An electron and a repulsive charge in a spherical cavity: hypervirial bounds

In effective atomic units, H = −½∇² + 1/r acts in the 3D continuum region r < 1, with ψ = 0 at r = 1. Use moments of the density to locate E, the lowest level with ℓ = 1, and its force on the wall at r = R = 1, meaning −∂E/∂R at fixed potential. Levels are counted within that sector.

Bounds, including intermediate ones, are rounded outwards (lower ones down, upper ones up), and the e at which the search starts is rounded down. Gaps come from the printed numbers.

With r = x and e = 2E, u = r × (radial function) obeys −u″ + Qu = eu, where Q = 2/x² + 2/x. Let ∫u² dx = 1 and w = u′(1)². For g(0) = 0, the commutator with g∂ + ∂g gives ⟨Dg⟩ = g(1)w, where Dg = ½g‴ + 2(e − Q)g′ − Q′g. So
  g = x: w = 2e − 2⟨1/x⟩
  g = x²: w = 4e⟨x⟩ − 4⟨1/x⟩ − 6
  g = x³: w = 6e⟨x²⟩ − 5 − 10⟨x⟩
  g = x⁴: w = 8e⟨x³⟩ − 14⟨x²⟩
  g = x⁵: w = 10e⟨x⁴⟩ + 14⟨x²⟩ − 18⟨x³⟩
  g = x⁶: w = 12e⟨x⁵⟩ + 40⟨x³⟩ − 22⟨x⁴⟩
  g = x⁷: w = 14e⟨x⁶⟩ + 81⟨x⁴⟩ − 26⟨x⁵⟩
  g = x⁸: w = 16e⟨x⁷⟩ + 140⟨x⁵⟩ − 30⟨x⁶⟩
If Dg > 0 inside and g(1) ≤ 0, the two sides have opposite signs, so no level has that e. Dg is linear in e, so checking two energies excludes all between. The windows below are placed knowing the levels, from local-energy bounds.

Since 1/r ≥ 1, and the lowest level without it is at least 10.09, E ≥ 11.09. The search therefore starts at e = 22.

g = x − x² − 11x³ + 106x⁴ − 356x⁵ + 524x⁶ − 352x⁷ + 89x⁸ has g(1) = 0 and
  x·Dg = e(2x − 4x² − 66x³ + 848x⁴ − 3560x⁵ + 6288x⁶ − 4928x⁷ + 1424x⁸) + 2 + 61x + 110x² − 6468x³ + 27368x⁴ − 40040x⁵ + 21612x⁶ − 2670x⁷.
At e = 22 that is 2 + 105x + 22x² − 7920x³ + 46024x⁴ − 118360x⁵ + 159948x⁶ − 111086x⁷ + 31328x⁸, which stays above 0.39 on 0 < x < 1, coming closest near x = 0.85.
At e = 23 that is 2 + 107x + 18x² − 7986x³ + 46872x⁴ − 121920x⁵ + 166236x⁶ − 116014x⁷ + 32752x⁸, which stays above 0.16 on 0 < x < 1, coming closest near x = 0.58.
This excludes 22 ≤ e ≤ 23.

g = x − 18x² + 242x³ − 1943x⁴ + 6097x⁵ − 8718x⁶ + 5810x⁷ − 1471x⁸ has g(1) = 0 and
  x·Dg = e(2x − 72x² + 1452x³ − 15544x⁴ + 60970x⁵ − 104616x⁶ + 81340x⁷ − 23536x⁸) + 70 − 1102x − 2420x² + 112560x³ − 458466x⁴ + 662406x⁵ − 357000x⁶ + 44130x⁷.
At e = 30 that is 70 − 1042x − 4580x² + 156120x³ − 924786x⁴ + 2491506x⁵ − 3495480x⁶ + 2484330x⁷ − 706080x⁸, which stays above 1.6 on 0 < x < 1, coming closest near x = 0.68.
At e = 44 that is 70 − 1014x − 5588x² + 176448x³ − 1142402x⁴ + 3345086x⁵ − 4960104x⁶ + 3623090x⁷ − 1035584x⁸, which stays above 1.4 on 0 < x < 1, coming closest near x = 0.35.
This excludes 30 ≤ e ≤ 44.

Local-energy bounds show that the lowest level is the only one between e = 23 and 30, with the next Δ ≈ 40.5 higher. For each degree of g, linear programs extend chains of excluded windows inwards from those two values until the steps become small, each aimed part of the way to the known level and checked exactly. On what is left, any g with g(1) = 1 puts w between the extremes of Dg.
degree | new windows | e ≥ | e ≤ | gap/Δ | w ≥ | w ≤ | seconds
4 | 0 | 23.0 | 30.0 | 0.17 | 42 | 57 | 0.06
6 | 0 | 23.0 | 30.0 | 0.17 | 42 | 57 | 0.07
8 | 11 | 23.43 | 24.37 | 0.023 | 43.2 | 45.1 | 0.3
10 | 11 | 23.824 | 23.885 | 0.0015 | 44.02 | 44.14 | 0.3
12 | 13 | 23.8514 | 23.8545 | 7.7e-5 | 44.0779 | 44.0842 | 0.5
The best of these give 11.9257 ≤ E ≤ 11.9273, and the force w/(2R³) = w/2 lies between 22.0389 and 22.0421.

The eigenfunction has e ≈ 23.85, ⟨1/x⟩ ≈ 1.812, ⟨x⟩ ≈ 0.6009 and ⟨x²⟩ ≈ 0.3849 (uncertified), so the first relation reads w ≈ 47.70 − 3.62 ≈ 44.1.